Forces and potentials from energy bounds for ¹Σ⁺ and ³Σ⁺ in BeLiHe⁷⁺ (line, R = 1.5 bohr)

Two electrons move in the continuum around fixed nuclei: Be, He and Li lie on a line in that order, with spacing R, where R = 1.5. In atomic units Ĥ = h₁ + h₂ + 1/r₁₂, with h = −∇²/2 − 4/r_Be − 2/r_He − 3/r_Li. Energies omit the nuclear repulsion, 6/1.5 + 8/1.5 + 12/3 ≈ 13.333. The point group is C∞v, of whose rotations about the z axis only multiples of 45° are used to sort the states. In each of the sectors ¹Σ⁺ (totally symmetric) and ³Σ⁺, the levels are E₀ ≤ E₁ ≤ …, with each multiplet counted once. What does an enclosure of E₀ prove about the exact state?

Bounds are rounded outwards (lower ones and ρ down, upper ones up), and the factor 2λ + 2c − s is rounded up. Relative widths come from the printed numbers.

Certified lower bounds on the levels of h include −10.357 (1σ), −7.286 (2σ), −6.388 (3σ) and −4.096 (4σ). Their sums bound the levels of Ĥ, as the repulsion is positive. Bazley's projection, 1/r₁₂ ≥ (Q r₁₂ Q)⁻¹ with Q spanned by the pairs of 31 orbitals, restores part of it:

sector | some low configurations without repulsion | Bazley's E₀ ≥ | Bazley's E₁ ≥
¹Σ⁺ | (1σ)² −20.714, 1σ 2σ −17.643, 1σ 3σ −16.745 | −18.628 | −17.273
³Σ⁺ | 1σ 2σ −17.643, 1σ 3σ −16.745, 1σ 4σ −14.453 | −17.275 | −16.086

A normalized ψ of K correlated Gaussians has λ = ⟨Ĥ⟩ and r = (Ĥ − λ)ψ. Even with half its kinetic energy, h is certified to stay above −23. So with T the electrons' kinetic energy and any s > 0, Ĥ + c ≥ (T + s)/2 for c = 46 + s/2. Given ρ ≤ E₁ and μ ≥ ⟨r|(Ĥ + c)⁻¹|r⟩, the weighted Temple inequality bounds λ − E₀ by ε = μ(ρ + c)/(ρ − λ). Where Bazley's bound on E₀ is closer, ε is the distance to that. The part χ of ψ orthogonal to the exact state lies above ρ and has ⟨χ|Ĥ − E₀|χ⟩ ≤ ε, so ‖χ‖² ≤ b = ε/(ρ − λ) and ⟨χ|T|χ⟩ ≤ τ = 2ε + (2λ + 2c − s)b. By hydrogen's inequality ⟨χ|1/r|χ⟩ ≤ ‖χ‖‖∇χ‖, its 1/r₁₂ is at most √(bτ), and its Σ1/r over both electrons twice that. For an operator A ≥ 0, √⟨A⟩ obeys the triangle inequality, so the exact mean lies between the two values (√⟨ψ|A|ψ⟩ ± √⟨χ|A|χ⟩)², once the larger is divided by 1 − b. Each step is rounded outwards, with μ covering the rounding of λ, and each ± has one more unit in its last digit for the rounding of the root before it.

¹Σ⁺ has ρ = −17.273, s = 10 and c = 51. Some smaller bases give:

K | λ | μ | ε | b | τ | √(T in ψ) ± √τ | exact T
32 | −18.3796 | 0.00144 | 0.0439 | 0.0397 | 2.29 | 3.66 ± 1.53 | [4, 29]
64 | −18.38016 | 0.000133 | 0.00406 | 0.00367 | 0.211 | 3.664 ± 0.461 | [10.2, 17.1]
128 | −18.380206 | 8.50×10⁻⁶ | 0.000259 | 0.000234 | 0.0135 | 3.664 ± 0.118 | [12.5, 14.4]

At K = 256 (22 s), λ = −18.3802094 and μ = 1.41×10⁻⁶. Rounding up, ε = 0.0000430, b = 0.0000430/1.1072094 = 3.89×10⁻⁵, τ = 2·0.0000430 + 55.24·3.89×10⁻⁵ = 0.00224 and √(bτ) = 0.000296.

A | mean in ψ | its root ± √(bound in χ) | exact mean | relative width
T | 13.42804 | 3.6644 ± 0.0475 | [13.08, 13.78] | 5.2%
1/r₁₂ | 2.14937 | 1.4661 ± 0.0174 | [2.09, 2.21] | 5.6%
Σ1/r_Be | 7.28251 | 2.6986 ± 0.0245 | [7.15, 7.42] | 3.7%
Σ1/r_He | 1.39432 | 1.1808 ± 0.0245 | [1.33, 1.46] | 9.3%
Σ1/r_Li | 0.67964 | 0.8244 ± 0.0245 | [0.639, 0.721] | 12%

³Σ⁺ has ρ = −16.086, s = 10 and c = 51. Some smaller bases give:

K | λ | μ | ε | b | τ | √(T in ψ) ± √τ | exact T
32 | −17.262 | 0.00492 | 0.013 | 0.0111 | 0.665 | 3.481 ± 0.817 | [7, 19]
64 | −17.2648 | 0.000496 | 0.0102 | 0.00866 | 0.519 | 3.480 ± 0.722 | [7, 18]
128 | −17.26505 | 3.58×10⁻⁵ | 0.00107 | 0.000908 | 0.0544 | 3.480 ± 0.235 | [10.5, 13.9]

At K = 256 (22 s), λ = −17.265065 and μ = 4.09×10⁻⁶. Rounding up, ε = 0.000122, b = 0.000122/1.179065 = 0.000104, τ = 2·0.000122 + 57.47·0.000104 = 0.00623 and √(bτ) = 0.000805.

A | mean in ψ | its root ± √(bound in χ) | exact mean | relative width
T | 12.11139 | 3.4801 ± 0.0791 | [11.5, 12.7] | 9.9%
1/r₁₂ | 0.36166 | 0.6014 ± 0.0285 | [0.328, 0.397] | 19%
Σ1/r_Be | 4.34448 | 2.0843 ± 0.0403 | [4.17, 4.52] | 8.1%
Σ1/r_He | 1.47840 | 1.2159 ± 0.0403 | [1.38, 1.58] | 14%
Σ1/r_Li | 3.13446 | 1.7704 ± 0.0403 | [2.99, 3.28] | 9.3%

The total energy E is E₀ ∈ [λ − ε, λ] plus the centres' own [13.3333, 13.3334]. The virial theorem gives the force on a uniform stretch, −R dE/dR = E + ⟨T⟩:

state | E | E + ⟨T⟩ | dE/dR | the frame tends to
¹Σ⁺ | [−5.0470, −5.0468] | [8.0330, 8.7332] | [−5.83, −5.35] | expand
³Σ⁺ | [−3.9319, −3.9316] | [7.5681, 8.7684] | [−5.85, −5.04] | expand

The exact means are ordered (with overlapping ones in braces) as follows.
T: ³Σ⁺ < ¹Σ⁺
1/r₁₂: ³Σ⁺ < ¹Σ⁺
Σ1/r_Be: ³Σ⁺ < ¹Σ⁺
Σ1/r_He: {¹Σ⁺, ³Σ⁺}
Σ1/r_Li: ¹Σ⁺ < ³Σ⁺